Ground-state bootstrap of a ring of quartic oscillators

On the whole of ℝ⁴, with ħ = 1, H = ½(p_x² + p_y² + p_z² + p_w²) + V and
  V = (x² + y² + z² + w²) + 0.25(x⁴ + y⁴ + z⁴ + w⁴) + [(x − w)⁴ + (x − y)⁴ + (y − z)⁴ + (z − w)⁴].
Bound the ground energy E₀ on both sides.

Bounds, including derived ones, are rounded outwards (lower ones down, upper ones up). Widths, growth factors and percentages come from the printed numbers, and keep two significant digits.

Expanded, V = 2.25x⁴ − 4x³y − 4x³w + 6x²y² + 6x²w² − 4xy³ − 4xw³ + 2.25y⁴ − 4y³z + 6y²z² − 4yz³ + 2.25z⁴ − 4z³w + 6z²w² − 4zw³ + 2.25w⁴ + x² + y² + z² + w². The ground state is invariant under (x, y, z, w) → (−x, −y, −z, −w), (y, w) → (w, y), (x, z) → (z, x) and (x, y, z, w) → (y, x, w, z). The partial derivatives of V are
  V_x = 9x³ − 12x²y − 12x²w + 12xy² + 12xw² − 4y³ − 4w³ + 2x
  V_y = −4x³ + 12x²y − 12xy² + 9y³ − 12y²z + 12yz² − 4z³ + 2y
  V_z = −4y³ + 12y²z − 12yz² + 9z³ − 12z²w + 12zw² − 4w³ + 2z
  V_w = −4x³ + 12x²w − 12xw² − 4z³ + 12z²w − 12zw² + 9w³ + 2w
Stationarity, ⟨[H, O]⟩ = 0, gives
  O = xp_x: ⟨p_x²⟩ = 9⟨x⁴⟩ − 12⟨x³y⟩ − 12⟨x³w⟩ + 12⟨x²y²⟩ + 12⟨x²w²⟩ − 4⟨xy³⟩ − 4⟨xw³⟩ + 2⟨x²⟩
So E₀ = ⟨ε⟩, with ε = 6.75x⁴ − 12x³y − 12x³w + 18x²y² + 18x²w² − 12xy³ − 12xw³ + 6.75y⁴ − 12y³z + 18y²z² − 12yz³ + 6.75z⁴ − 12z³w + 18z²w² − 12zw³ + 6.75w⁴ + 2x² + 2y² + 2z² + 2w².

Every state has ⟨O†O⟩ ≥ 0, and the ground state also has ⟨O†[H, O]⟩ ≥ 0, as O cannot lower its energy. For O = ∂_x + W, with a polynomial W, these are ⟨P⟩ ≥ 0 and ⟨N⟩ ≥ 0, where
  P = xV_x + W² − W_x, N = ½V_xx − 2WV_x + 0.5|∇W|², and likewise in the other variables.

From below:
  O = ∂_x + 2.3x − 0.3y − 0.1z − 0.3w: P₁ = 9x⁴ − 12x³y − 12x³w + 12x²y² + 12x²w² − 4xy³ − 4xw³ + 7.29x² − 1.38xy − 0.46xz − 1.38xw + 0.09y² + 0.06yz + 0.18yw + 0.01z² + 0.06zw + 0.09w² − 2.3
  O = ∂_y − 0.3x + 2.3y − 0.3z − 0.1w: P₂ = −4x³y + 12x²y² − 12xy³ + 9y⁴ − 12y³z + 12y²z² − 4yz³ + 0.09x² − 1.38xy + 0.18xz + 0.06xw + 7.29y² − 1.38yz − 0.46yw + 0.09z² + 0.06zw + 0.01w² − 2.3
  O = ∂_z − 0.1x − 0.3y + 2.3z − 0.3w: P₃ = −4y³z + 12y²z² − 12yz³ + 9z⁴ − 12z³w + 12z²w² − 4zw³ + 0.01x² + 0.06xy − 0.46xz + 0.06xw + 0.09y² − 1.38yz + 0.18yw + 7.29z² − 1.38zw + 0.09w² − 2.3
  O = ∂_w − 0.3x − 0.1y − 0.3z + 2.3w: P₄ = −4x³w + 12x²w² − 12xw³ − 4z³w + 12z²w² − 12zw³ + 9w⁴ + 0.09x² + 0.06xy + 0.18xz − 1.38xw + 0.01y² + 0.06yz − 0.46yw + 0.09z² − 1.38zw + 7.29w² − 2.3
  ε − 0.5P₁ − 0.5P₂ − 0.5P₃ − 0.5P₄ = 2.25x⁴ − 4x³y − 4x³w + 6x²y² + 6x²w² − 4xy³ − 4xw³ + 2.25y⁴ − 4y³z + 6y²z² − 4yz³ + 2.25z⁴ − 4z³w + 6z²w² − 4zw³ + 2.25w⁴ − 1.74x² + 1.32xy + 0.28xz + 1.32xw − 1.74y² + 1.32yz + 0.28yw − 1.74z² + 1.32zw − 1.74w² + 4.6
This is 3.8 plus a sum of squares, whose exact Gram matrix has size 11.
Hence E₀ ≥ 3.8.

From above:
  O = ∂_x + 3.8x − 0.2y − 0.1z − 0.2w: N₅ = −68.4x⁴ + 94.8x³y + 1.8x³z + 94.8x³w − 96x²y² − 2.4x²yz − 9.6x²yw − 2.4x²zw − 96x²w² + 35.2xy³ + 2.4xy²z + 4.8xy²w + 4.8xyw² + 2.4xzw² + 35.2xw³ − 1.6y⁴ − 0.8y³z − 1.6y³w − 1.6yw³ − 0.8zw³ − 1.6w⁴ − 1.7x² − 11.2xy + 0.4xz − 11.2xw + 6y² + 6w² + 8.265
  O = ∂_y − 0.2x + 3.8y − 0.2z − 0.1w: N₆ = −1.6x⁴ + 35.2x³y − 1.6x³z − 0.8x³w − 96x²y² + 4.8x²yz + 2.4x²yw + 94.8xy³ − 9.6xy²z − 2.4xy²w + 4.8xyz² − 1.6xz³ − 68.4y⁴ + 94.8y³z + 1.8y³w − 96y²z² − 2.4y²zw + 35.2yz³ + 2.4yz²w − 1.6z⁴ − 0.8z³w + 6x² − 11.2xy − 1.7y² − 11.2yz + 0.4yw + 6z² + 8.265
  O = ∂_z − 0.1x − 0.2y + 3.8z − 0.2w: N₇ = −0.8xy³ + 2.4xy²z − 2.4xyz² + 1.8xz³ − 2.4xz²w + 2.4xzw² − 0.8xw³ − 1.6y⁴ + 35.2y³z − 1.6y³w − 96y²z² + 4.8y²zw + 94.8yz³ − 9.6yz²w + 4.8yzw² − 1.6yw³ − 68.4z⁴ + 94.8z³w − 96z²w² + 35.2zw³ − 1.6w⁴ + 0.4xz + 6y² − 11.2yz − 1.7z² − 11.2zw + 6w² + 8.265
  O = ∂_w − 0.2x − 0.1y − 0.2z + 3.8w: N₈ = −1.6x⁴ − 0.8x³y − 1.6x³z + 35.2x³w + 2.4x²yw + 4.8x²zw − 96x²w² − 2.4xyw² − 1.6xz³ + 4.8xz²w − 9.6xzw² + 94.8xw³ − 0.8yz³ + 2.4yz²w − 2.4yzw² + 1.8yw³ − 1.6z⁴ + 35.2z³w − 96z²w² + 94.8zw³ − 68.4w⁴ + 6x² − 11.2xw + 0.4yw + 6z² − 11.2zw − 1.7w² + 8.265
  −ε − 0.14N₅ − 0.14N₆ − 0.14N₇ − 0.14N₈ = 3.274x⁴ − 6.088x³y + 0.196x³z − 6.088x³w + 8.88x²y² − 0.336x²yz + 0.672x²yw − 0.336x²zw + 8.88x²w² − 6.088xy³ + 0.672xy²z − 0.336xy²w − 0.336xyz² − 0.336xyw² + 0.196xz³ − 0.336xz²w + 0.672xzw² − 6.088xw³ + 3.274y⁴ − 6.088y³z + 0.196y³w + 8.88y²z² − 0.336y²zw − 6.088yz³ + 0.672yz²w − 0.336yzw² + 0.196yw³ + 3.274z⁴ − 6.088z³w + 8.88z²w² − 6.088zw³ + 3.274w⁴ − 3.442x² + 3.136xy − 0.112xz + 3.136xw − 3.442y² + 3.136yz − 0.112yw − 3.442z² + 3.136zw − 3.442w² − 4.6284
This is −6.56 plus a sum of squares, whose exact Gram matrix has size 11.
Hence E₀ ≤ 6.56.

Give weight 1 to x, y, z and w and weight 2 to each momentum. Both conditions, for all O up to a total weight, and stationarity, for products of two such O, form a semidefinite program in the moments. Its least and greatest ⟨H⟩ bound E₀, and its duals are checked exactly. The width between the bounds is relative to the zero-point energy, E₀ − min V ≈ 4.76.

constraints | free moments | lower | upper | width | seconds
⟨V⟩ with position moments only | 11 | 0 | none | — | 0.06
weight 2, without ⟨O†[H, O]⟩ ≥ 0 | 11 | 3.90 | none | — | 0.08
weight 2 (19 operators) | 11 | 3.90 | 6.17 | 0.48 | 0.1
weight 3 (55 operators) | 32 | 4.7560 | 4.827 | 0.015 | 0.4
weight 4 (140 operators) | 77 | 4.760993 | 4.76177 | 1.6×10⁻⁴ | 2
weight 5 (316 operators) | 174 | 4.76102278 | 4.76102387 | 2.3×10⁻⁷ | 22

Trial states give E₀ ≤ 5.06 (Hartree product) and E₀ ≤ 4.76102292 (15 oscillator states a variable). The bootstrap's upper bound passes the first at weight 3.

With constraints left out at weight 4, each bound's distance from the opposite end of the best interval, [4.76102278, 4.76102292], grows by the factor in brackets:

restriction | lower | upper
momenta appear in no product | 4.745 (×540) | 5.86 (×1500)
no product of two momenta | 4.76070 (×11) | 4.76185 (×1.1)
no O above weight 2 mixes variables | 4.41 (×12000) | 5.34 (×770)
⟨O†O⟩ only without momenta | 4.32 (×15000) | 4.91 (×200)
⟨O†[H, O]⟩ ≥ 0 only to weight 3, stationarity kept | 4.7560 (×170) | 4.827 (×88)

The same constraints bound other means. The further columns are uncertified.

mean of | certified at weight 4 | a loose optimum at weight 2, without ⟨O†[H, O]⟩ ≥ 0 | Hartree product state
x² | [0.19294, 0.19307] | 0.23 | 0.16
xy | [0.04611, 0.04617] | 0.037 | 0 within 10⁻⁴
yw | [0.02658, 0.02668] | 0.016 | 0 within 10⁻⁴
x⁴ | [0.10846, 0.10855] | 0.10 | 0.072
p_x² | [1.45828, 1.45862] | 1.15 | 1.58

The covariance of x and y is in [0.04611, 0.04617], so they are correlated. O = x + y + z + w − 0.01x³ − 0.01x²y − 0.01x²w − 0.01xy² − 0.01xyz − 0.01xyw − 0.01xzw − 0.01xw² − 0.01y³ − 0.01y²z − 0.01yz² − 0.01yzw − 0.01z³ − 0.01z²w − 0.01zw² − 0.01w³ has zero mean, ⟨O[H, O]⟩ ≤ 1.9501 and ⟨O²⟩ ≥ 1.2167, so E₁ − E₀ ≤ 1.603 (diagonalization gives 1.603). A Gaussian with variances 0.16, 0.16, 0.16 and 0.16 gives E₀ ≤ 5.071, above the best upper bound by 6.5% of the zero-point energy.